19 electrons with spin and two valleys in a two-dimensional parabolic dot

N = 19 electrons with spin and two valleys have H = Σ½(pᵢ² + rᵢ²) + ΣV(rᵢⱼ) on ℝ², in oscillator units, with V = 1/r for each of 171 pair distances r. E is the ground-state energy.

Bounds are rounded outwards (lower ones down, upper ones up). Gaps come from the printed numbers.

Filling shells gives 4 × 1 + 8 × 2 + 7 × 3 = 41 for V = 0, of which 40 is internal. Keeping fractions x of the internal kinetic energy and y of the trap leaves 40√(xy).

Tangent: convexity in r² gives 1/r ≥ 3/(2 × 2.95) − r²/(2 × 2.95³). Over 171 pairs that uses 19 × 1/2.95³ = 0.74010 of the trap, so E ≥ 1 + 40√0.25990 + 256.5/2.95, at least 108.34.

Pairs: give them 0.6 of the kinetic energy and 0.9 of the trap, as 1.2p²/19 + 0.9r²/38 + 1/r each. Its levels are certified to be at least 0.6092 if even and 0.6179 if odd, and the Young diagram [4⁴,3] allows the most even pairs, (171 − 9)/2 = 81. So E ≥ 1 + 40√(0.4 × 0.1) + 81 × 0.6092 + 90 × 0.6179 ≥ 113.95. Giving them everything, as Hall and Post do, yields 113.96, which is better.

Onsager: centre a countercharge 19 on the centre of mass, ρ = 0, with surface density ∝ √(3.9² − ρ²). In the plane its potential is at least 14.25π(1 − ρ²/30.42)/3.9, and its self-energy is 108.3π/3.9. Spreading each electron on a sphere of radius 3.9/√57 costs at most √57/3.9. As field energy is positive, ΣV + 0.75469 × ½Σρᵢ² ≥ 1 × (130.859 − 36.781) up to rounding, so E ≥ 1 + 40√0.24531 + 94.078, at least 114.88.

From above, average the C(12, 7) determinants of least quanta at internal frequency Ω. By relative quanta q, with 1/r in units of √(πΩ/2):
q | pairs | ⟨1/r⟩ | product
0 | 4077/88 | 1 | 46.330
1 | 1535/22 | 1/2 | 34.886
2 | 639/22 | 1/2 | 14.523
3 | 245/11 | 3/8 | 8.352
4 | 315/88 | 3/8 | 1.342
The sum is 105.433, so the energy is 1 + 20(Ω + 1/Ω) + 132.141√Ω, and Ω = 0.4 gives E ≤ 142.58.

Relative to the shift 142.58 − 41, the gaps are 34% for the tangent, 28% for pairs and 27% for Onsager, so 114.88 ≤ E ≤ 142.58.

For other N:
N | free | tangent point | tangent bound | radius | Onsager | Ω | upper
9 | 14 | 2.4 | 31.17 | 3.2 | 29.89 | 0.46 | 40.53
18 | 38 | 2.9 | 99.07 | 3.85 | 104.36 | 0.41 | 130.28
20 | 44 | 3 | 117.89 | 3.95 | 125.80 | 0.4 | 155.30
38 | 112 | 3.65 | 341.79 | 4.75 | 390.38 | 0.35 | 454.97